A sum of squares for a Heisenberg magnet on an octahedron

Site i has spin sᵢ and spin vector Sᵢ (ħ = 1). Enclose the lowest eigenvalue E₀ of
  (a) H = 5S₁·S₂ + 5S₁·S₃ + 5S₁·S₄ + 5S₁·S₅ + 4S₂·S₃ + 4S₂·S₄ + 4S₂·S₆ + 4S₃·S₅ + 4S₃·S₆ + 4S₄·S₅ + 4S₄·S₆ + 4S₅·S₆, with all spins 1/2
  (b) H = S₁·S₂ + 3S₁·S₃ + 3S₁·S₄ + 3S₁·S₅ + S₂·S₃ + S₂·S₄ + S₂·S₆ + 3S₃·S₅ + 3S₃·S₆ + 3S₄·S₅ + 3S₄·S₆ + 3S₅·S₆, with all spins 1/2

Bounds are rounded outwards (lower ones down, upper ones up). Percentages come from the rounded numbers as printed.

(a) The aim is to write the energy as a constant plus squares A†A, whose means cannot be negative. Write [i j] for 4Sᵢ·Sⱼ. For spins ½, [i j]² = 3 − 2[i j] and [i j][j k] + [j k][i j] = 2[i k]. H is unchanged by the site permutations (2 3 5 4) and (2 5). Average the ground state over the group that these generate, and write ≃ between operators that then have equal means. Let K = 4H ≃ 20[1 2] + 16[2 3] + 16[2 6], and take
  A₁ = 2[1 2] + 4[1 3] + [1 4] − 2[2 6] − 2[3 6] − 2[5 6]
    A₁² = 99 − 8[1 2] + 24[2 3] + 4[2 4] − 24[1 6] − 8[1 2][3 6] − 8[1 2][5 6] − 32[1 3] + 8[3 4] − 16[1 3][2 6] − 16[1 3][5 6] − 2[1 4] − 4[1 4][2 6] − 4[1 4][3 6] − 4[1 4][5 6] − 8[2 6] + 8[2 5] − 8[3 6] + 8[3 5] − 8[5 6] ≃ 99 − 42[1 2] + 36[2 3] − 24[1 6] − 48[1 2][3 6] − 12[1 2][5 6] + 16[2 5] − 24[2 6]
  A₂ = 21 + 4[1 4] + 4[1 5] + 8[4 5] + 3[4 6] + 3[5 6]
    A₂² = 783 + 200[1 4] + 200[1 5] + 258[4 5] + 156[4 6] + 156[5 6] + 48[1 6] + 24[1 4][5 6] + 24[1 5][4 6] ≃ 783 + 400[1 2] + 258[2 3] + 312[2 6] + 48[1 6] + 48[1 2][3 6]
Let W = A₁² + A₂², and compare it with the energy term by term:
operator | coefficient in W | in 18K
[1 2] | −42 + 400 = 358 | 360
[2 3] | 36 + 258 = 294 | 288
[2 6] | −24 + 312 = 288 | 288
[1 6] | −24 + 48 = 24 | 0
[1 2][3 6] | −48 + 48 = 0 | 0
[1 2][5 6] | −12 | 0
[2 5] | 16 | 0
1 | 99 + 783 = 882 | 0
So 18K ≃ W − 882 + 2[1 2] − 6[2 3] − 24[1 6] + 12[1 2][5 6] − 16[2 5]. As ⟨W⟩ ≥ 0 and each bracket is −3 or 1, 4E₀ ≥ (−882 − 6 − 6 − 24 − 36 − 16)/18 = −485/9 ≥ −53.8889.

For an upper bound, take a − b, where a = (1,2)(3,5)(4,6), b = (1,3)(2,4)(5,6) are products of singlets (↑↓ − ↓↑)/√2. Between two of them, Sᵢ·Sⱼ is −3/4 or 3/4 times the overlap if their bonds link i to j in an odd or even number of steps, and otherwise 0. So
  ⟨a|H|a⟩ = (3/4)(−5 − 4 − 4) = −39/4
  ⟨a|b⟩ = 1/4, ⟨a|H|b⟩ = (3/16)(−5 − 5 + 5 + 5 + 4 − 4 + 4 − 4 + 4 + 4 − 4 − 4) = 0
  ⟨b|H|b⟩ = (3/4)(−5 − 4 − 4) = −39/4
and ⟨H⟩ = [−39/4 − 39/4]/[1 − 2·(1/4) + 1] = −13.

Hence −13.4723 ≤ E₀ ≤ −13, a gap of 3.6% of the trial energy's depth below the spectrum's mean (at 0). Numerically (uncertified) E₀ ≈ −13.0000, so the lower bound has all of the slack.

(b) H is unchanged by the site permutations (1 3 6 4) and (1 6). Average the ground state over the group that these generate, and write ≃ between operators that then have equal means. Let K = 4H ≃ 4[1 2] + 12[1 3] + 12[1 5], and take
  A₁ = [2 4] + [2 6] − 2[4 5] − [5 6]
    A₁² = 21 − 2[2 4] + 6[4 6] − 6[2 5] − 2[2 4][5 6] − 2[2 6] − 4[2 6][4 5] − 8[4 5] − 2[5 6] ≃ 21 − 4[1 2] + 6[1 3] − 6[2 5] − 6[1 2][3 5] − 10[1 5]
  A₂ = 19 + 6[1 4] + 3[1 5] + 2[2 4] − [3 5] + 5[4 5] + 3[4 6]
    A₂² = 613 + 186[1 4] + 156[1 5] + 68[2 4] − 40[3 5] + 176[4 5] + 96[4 6] + 24[1 2] − 12[1 4][3 5] + 36[1 6] + 12[1 5][2 4] − 6[1 3] + 18[1 5][4 6] − 4[2 4][3 5] + 20[2 5] + 12[2 6] − 10[3 4] − 6[3 5][4 6] + 30[5 6] ≃ 613 + 276[1 3] + 322[1 5] + 104[1 2] + 26[1 6] + 12[1 2][3 5] − 4[1 2][5 6] + 20[2 5]
Let W = 2A₁² + A₂²:
operator | in W | in 24K
[1 2] | 2·(−4) + 104 = 96 | 96
[1 3] | 2·6 + 276 = 288 | 288
[1 5] | 2·(−10) + 322 = 302 | 288
[2 5] | 2·(−6) + 20 = 8 | 0
[1 2][3 5] | 2·(−6) + 12 = 0 | 0
[1 6] | 26 | 0
[1 2][5 6] | −4 | 0
1 | 2·21 + 613 = 655 | 0
So 24K ≃ W − 655 − 14[1 5] − 8[2 5] − 26[1 6] + 4[1 2][5 6]. Thus 4E₀ ≥ (−655 − 14 − 8 − 26 − 12)/24 = −715/24 ≥ −29.7917.

For an upper bound, take a − b, where a = (1,2)(3,5)(4,6), b = (1,3)(2,4)(5,6). So
  ⟨a|H|a⟩ = (3/4)(−1 − 3 − 3) = −21/4
  ⟨a|b⟩ = 1/4, ⟨a|H|b⟩ = (3/16)(−1 − 3 + 3 + 3 + 1 − 1 + 1 − 3 + 3 + 3 − 3 − 3) = 0
  ⟨b|H|b⟩ = (3/4)(−3 − 1 − 3) = −21/4
and ⟨H⟩ = [−21/4 − 21/4]/[1 − 2·(1/4) + 1] = −7.

Hence −7.4480 ≤ E₀ ≤ −7, a gap of 6.4% of the trial energy's depth below the spectrum's mean (at 0). Numerically E₀ ≈ −7.0000, so the lower bound has all of the slack.